Weighted Anderson clusters for the spin-3/2 Heisenberg bond-alternating chain with three-site exchange

Each cell n ∈ ℤ has spins aₙ and bₙ of length 3/2 (ħ = 1), and

H = Σₙ [aₙ·bₙ + 2 bₙ·aₙ₊₁ − 0.1 ({aₙ·bₙ, bₙ·aₙ₊₁} + {bₙ·aₙ₊₁, aₙ₊₁·bₙ₊₁})],

where braces are an anticommutator. Bound the ground-state energy per cell, e, by sharing each coupling among its copies in a finite cluster, equally and then optimally.

Gaps come from the printed, rounded bounds.

If the translates of K add up to H, then e is at least K's lowest level. All bounds are verified and rounded outwards. On the consecutive sites a₁, b₁, a₂, b₂ (written a₁…b₂), equal shares give

K = (1/2) (a₁·b₁ + a₂·b₂) + 2 b₁·a₂ − (1/10) ({a₁·b₁, b₁·a₂} + {b₁·a₂, a₂·b₂}).

For total spin 0, with a₁ + b₁ of length 0, 1, 2 or 3, the matrix is [[−15/4, 33√3/8, 0, 0], [33√3/8, −43/10, 27√15/25, 0], [0, 27√15/25, −21/5, 51√35/200], [0, 0, 51√35/200, −21/20]]. The lowest sectors of K begin at −12.3941 for total spin 0 (4 multiplets), −11.996 for 1 (9), −11.063 for 2 (11) and −8.840 for 3 (10). So e ≥ −12.395.

On a₁…a₃, equal shares give

K = (1/2) (a₁·b₁ + a₂·b₂) + b₁·a₂ + b₂·a₃ − (1/20) ({a₁·b₁, b₁·a₂} + {a₂·b₂, b₂·a₃}) − (1/10) {b₁·a₂, a₂·b₂}.

The lowest sectors of K begin at −11.064 for total spin ½ (20 multiplets), −11.9181 for 3/2 (34), −10.070 for 5/2 (36) and −7.584 for 7/2 (30). So e ≥ −11.919.

The lowest multiplet has ⟨a₁·b₁⟩ = −2.75 and ⟨a₂·b₂⟩ = −2.63; ⟨b₁·a₂⟩ = −3.04 and ⟨b₂·a₃⟩ = −3.16; ⟨{a₁·b₁, b₁·a₂}⟩ = 15.47 and ⟨{a₂·b₂, b₂·a₃}⟩ = 15.39. To first order, moving part of a positive coupling to a copy with a higher mean, or of a negative coupling to a copy with a lower mean, raises the level. Optimizing and rounding gives

K = 0.45 a₁·b₁ + 0.55 a₂·b₂ + 1.3 b₁·a₂ + 0.7 b₂·a₃ − 0.05 {a₁·b₁, b₁·a₂} − 0.05 {a₂·b₂, b₂·a₃} − 0.1 {b₁·a₂, a₂·b₂}.

The lowest sectors of K begin at −11.149 for total spin ½, −11.898 for 3/2, −10.289 for 5/2 and −8.074 for 7/2. So e ≥ −11.898.

Matrix-product states of bond dimension χ give e ≤ −11.011 (χ = 2), −11.423 (χ = 4), −11.548 (χ = 8), −11.575 (χ = 16) and −11.578 (χ = 32 to 48). For 5 of the 8 clusters tried, picked by their results, the table has the lower bound with equal shares, that level's total spin, and the bound with optimized shares. A gap is the distance to −11.578 as a fraction of |e| ≈ 11.578.

cluster | spins | states | equal shares | total spin | gap | optimized | gap | time
a₁…b₂ | 4 | 256 | −12.395 | 0 | 7.1% | −12.395 | 7.1% | 0.01 s
a₁…a₃ | 5 | 1024 | −11.919 | 3/2 | 2.9% | −11.898 | 2.8% | 0.08 s
a₁…b₃ | 6 | 4096 | −11.968 | 0 | 3.4% | −11.897 | 2.8% | 0.2 s
b₁…a₄ | 6 | 4096 | −11.996 | 0 | 3.6% | −11.897 | 2.8% | 0.3 s
a₁…a₄ | 7 | 16384 | −11.802 | 3/2 | 1.9% | −11.742 | 1.4% | 1 s

So −11.742 ≤ e ≤ −11.578. The lower bound comes from the row a₁…a₄, by a separate certificate that is not printed. On b₁…a₄ optimizing gains 0.099. With the rest kept equal, reweighting aₙ·bₙ alone recovers under 0.1% of the unrounded gain; bₙ·aₙ₊₁ alone, 99.6%; {aₙ·bₙ, bₙ·aₙ₊₁} and {bₙ·aₙ₊₁, aₙ₊₁·bₙ₊₁} alone, 86% (separate gains need not add up).

On a₁…a₄, the rounded shares below, listed from left to right, prove e ≥ −11.743. This cluster's −11.742 in the table above uses the shares before rounding. At the optimum, some state of the lowest level gives all copies of a term one mean. The means are uncertified.

term | copies' means at equal shares | new shares | common mean at the optimum | trial state
aₙ·bₙ | −2.79, −2.60, −2.59 | 0.19, 0.49, 0.32 | −2.627 | −2.555
bₙ·aₙ₊₁ | −3.03, −3.02, −3.20 | 0.71, 1, 0.29 | −3.062 | −3.055
{aₙ·bₙ, bₙ·aₙ₊₁} | 15.67, 14.56, 15.34 | −0.02, −0.06, −0.02 | 14.941 | 14.562
{bₙ·aₙ₊₁, aₙ₊₁·bₙ₊₁} | 14.64, 14.55 | −0.05, −0.05 | 14.947 | 14.562

Periodic rings have the uncertified energies per cell −11.8968 for 3 cells (below [−11.742, −11.578]) and −11.7404 for 4 (inside).

With coupling J on {aₙ·bₙ, bₙ·aₙ₊₁} and {bₙ·aₙ₊₁, aₙ₊₁·bₙ₊₁}, the cluster a₁…a₃ has these rounded best shares. The upper bounds use χ ≤ 16.

J | equal-share bound | shares of aₙ·bₙ | bₙ·aₙ₊₁ | {aₙ·bₙ, bₙ·aₙ₊₁} | e ≥ | e ≤
−0.05 | −10.419 | 0.4, 0.6 | 1.3, 0.7 | −0.025, −0.025 | −10.380 | −10.129
−0.15 | −13.444 | 0.48, 0.52 | 1.24, 0.76 | −0.08, −0.07 | −13.434 | −13.037
−0.2 | −14.983 | 0.5, 0.5 | 1.2, 0.8 | −0.1, −0.1 | −14.978 | −14.506
−0.3 | −18.081 | 0.6, 0.4 | 1.1, 0.9 | −0.15, −0.15 | −18.078 | −17.456